Two electrons in an oblate quantum dot

Two electrons in a trap with frequencies 1, 1 and 2.5 have the relative Hamiltonian H = p² + ¼[x² + y² + 6.25z²] + λ/r on ℝ³, in oscillator units, with λ = 9. E₁ ≤ E₂ ≤ … are its triplet levels that are odd in z, with angular momentum 0 about that axis.

Bounds, including ρ, are rounded outwards (lower ones down, upper ones up). Gaps come from the printed numbers.

At λ = 0, the levels 2.5(i + ½) + (j + 1), with i odd and j = 0, 2, …, begin with 4.75 at (1, 0), 6.75 at (1, 2), 8.75 at (1, 4), 9.75 at (3, 0), 10.75 at (1, 6), 11.75 at (3, 2), 12.75 at (1, 8) and 13.75 at (3, 4). The tangent 9/r ≥ 13.5/2.72 − 4.5r²/2.72³ takes 0.89447 off each squared trap frequency, leaving modes 2.3142 and 0.3249. So E₁ ≥ 8.759 from 4.9632 + 1.5 × 2.3142 + 1 × 0.3249 and E₂ ≥ 9.409 from 4.9632 + 1.5 × 2.3142 + 3 × 0.3249.

Trial functions are rᵏ Y(l, m = 0) exp(−0.4r²), with θ the angle from the z axis and |l| ≤ k ≤ D. H sends rᵏ to [l(l + 1) − k(k + 1)]rᵏ⁻² + λrᵏ⁻¹ + (1.6k + 2.4)rᵏ + (−0.39 + 1.3125 cos²θ)rᵏ⁺², and between l = 1, 3 and 5, cos²θ has diagonal 3/5, 23/45, 59/117 and couplings √(12/175) and √(400/6237).

Levels rise with λ, and if Eₙ₊₁ ≥ ρ, a state with mean η < ρ and variance σ² proves Eₙ ≥ η − σ²/(ρ − η). So start from E₈ ≥ 13.75, and raise λ while the Ritz value of E₇ (D = 28) stays under that.
λ | Ritz values just below η | η − σ²/(ρ − η) | from here on
2.75 | 9.89, 11.22, 11.78, 12.93 | 13.6969 − (2.0×10⁻⁵)/(13.75 − 13.6969) | E₇ ≥ 13.696
4.5 | 8.92, 10.60, 12.05, 12.44 | 13.6495 − (1.5×10⁻⁶)/(13.696 − 13.6495) | E₆ ≥ 13.649
7.5 | 8.74, 10.25, 11.79, 13.29 | 13.5750 − (2.4×10⁻⁶)/(13.649 − 13.5750) | E₅ ≥ 13.574
8 | 8.95, 10.46, 11.99 | 13.4768 − (1.7×10⁻⁶)/(13.574 − 13.4768) | E₄ ≥ 13.476

At λ = 9, take ρ = 13.476. On the lowest three Ritz vectors, each negative eigenvalue μ of H − ρ against (H − ρ)² gives one of Lehmann's lower bounds ρ + 1/μ, from E₃ down. E₁'s gap is relative to its Coulomb shift 4.60.
D | functions | E₃ | E₂ | E₁ | σ² for E₁ | gap | time
4 | 6 | [10.30, 14.72] | [7.78, 12.43] | ≤ 9.860 | 1.8 | – | 7 ms
6 | 12 | [10.89, 13.55] | [9.24, 11.45] | ≤ 9.488 | 0.80 | – | 10 ms
8 | 20 | [11.22, 12.91] | [9.46, 11.06] | [8.40, 9.38] | 0.26 | 21% | 10 ms
12 | 42 | [11.93, 12.44] | [10.809, 10.877] | [9.3449, 9.3480] | 0.010 | 0.067% | 30 ms
16 | 72 | [12.347, 12.384] | [10.8657, 10.8674] | [9.347222, 9.347268] | 0.00018 | 0.0010% | 40 ms
24 | 156 | [12.381052, 12.381072] | [10.86717204, 10.86717240] | [9.347259525, 9.347259530] | 1.8×10⁻⁸ | 1.1×10⁻⁷% | 0.10 s
For E₁ alone, ρ = 9.409 would have served too. E₁'s trial state has weights 0.4433, 0.4092, 0.1216, 0.0224, 0.0031, 0.0004 in l = 1, 3, 5, 7, 9, 11, and under 0.0001 in each other l.